Young-diagram inequalities for the SU(4) ladder with unequal legs

For each n ∈ ℤ, the sites aₙ and bₙ have four states (colours), P swaps two sites, and

H = Σₙ [2 P(aₙ, aₙ₊₁) − 3 P(bₙ, bₙ₊₁) + 3 P(aₙ, bₙ)].

Bound the ground-state energy per cell, e, in exact rationals.

Bounds and percentage ranges are rounded outwards (lower ends down, upper ends up), but values after ≈ are rounded to the nearest. The gap and percentages come from the printed bounds.

Averaged over n, let x = ⟨P(aₙ, aₙ₊₁)⟩, y = ⟨P(bₙ, bₙ₊₁)⟩ and z = ⟨P(aₙ, bₙ)⟩, so that e = 2x − 3y + 3z. A block here is two groups of sites, with one coupling inside each and one between them. The sum P(A) of all swaps in a group equals Σ(column − row) over the boxes of its Young diagram, which has at most four rows and is written by row lengths. The swaps across are P(A; B) = P(A ∪ B) − P(A) − P(B), and α⊗β → γ gives the diagrams of A, B and A ∪ B. A block's lowest level, averaged over its images under the lattice's symmetries, is a linear inequality on the means, and a linear program combines these.

Single bonds give x ≥ −1, y ≤ 1 and z ≥ −1, so e ≥ −2 − 3 − 3 = −8. Such blocks of three, four, five or six gain nothing in x, y and z alone.

Bring in the uncoupled p = ⟨P(aₙ, bₙ₊₁) + P(bₙ, aₙ₊₁)⟩/2, which must cancel in the end:
- 2P(b₁, a₂; a₁) − P(b₁, a₂) is least for [11]⊗[1] → [111], at 2(−3 + 1) − (−1) = −3, tied with [2]⊗[1] → [21], so 2x + 2z − p ≥ −3.
- 2P(b₁, b₂; a₂) − P(b₁, b₂) is least for [11]⊗[1] → [111], at 2(−3 + 1) − (−1) = −3, tied with [2]⊗[1] → [21], so −y + 2z + 2p ≥ −3.
Then e = (2x + 2z − p) − (5/2)y + (1/2)(−y + 2z + 2p) ≥ −3 − 5/2 − 3/2 = −7. An optimal point is x = −7/8, y = 1, z = −3/4, p = −1/4.

All two-group blocks of up to six among seven consecutive sites (ordered a₁, b₁, a₂, …), with 10 unknowns, stay at −7. The uncoupled p was picked with hindsight, by trying subsets of the means in this program's certificate.

From above, take products of antisymmetrized blocks. A swap is −1 inside one, and between blocks its mean is the chance of equal colours. Periods of 1, 2, 3 and 4 cells were searched.
- Single sites, repeated every two cells: give colour 1 to a₁, colour 2 to b₁, b₂ and colour 3 to a₂. Then x = 0, y = 1 and z = 0, so e ≤ −3.
- Pairs, repeated every three cells: antisymmetrize a₁b₁ in colours {1, 2} and a₂a₃ in colours {3, 4}; give colour 1 to b₂, b₃. Then x = (2×0 − 1)/3 = −1/3, y = (2×1/2 + 1)/3 = 2/3 and z = (−1 + 2×0)/3 = −1/3, so e ≤ −11/3 ≈ −3.6667.
- Up to four sites: nothing lower was found.

Numerically, weighted clusters of 8 sites certify e ≥ −6.052 (1 s), and a matrix-product state of bond dimension 32 certifies e ≤ −5.758 (4 s). The gap between the rational bounds −7 and −11/3 is 3.33, about 53% of the best upper bound's depth below the infinite-temperature energy of 0.5. By the numerical bounds, the rational lower bound's own error is 28 to 38% of that gap.

The matrix-product state has x = −0.6268, y = 0.8616, z = −0.6400 and p = −0.1292 (uncertified). Its excess over −7 is the sum of each inequality's slack times its multiplier:

inequality | slack | multiplier | product
2x + 2z − p ≥ −3 | 0.5956 | 1 | 0.5956
y ≤ 1 | 0.1384 | 5/2 | 0.3460
−y + 2z + 2p ≥ −3 | 0.6000 | 1/2 | 0.3000

These products, from the rounded means, add up to 1.2416.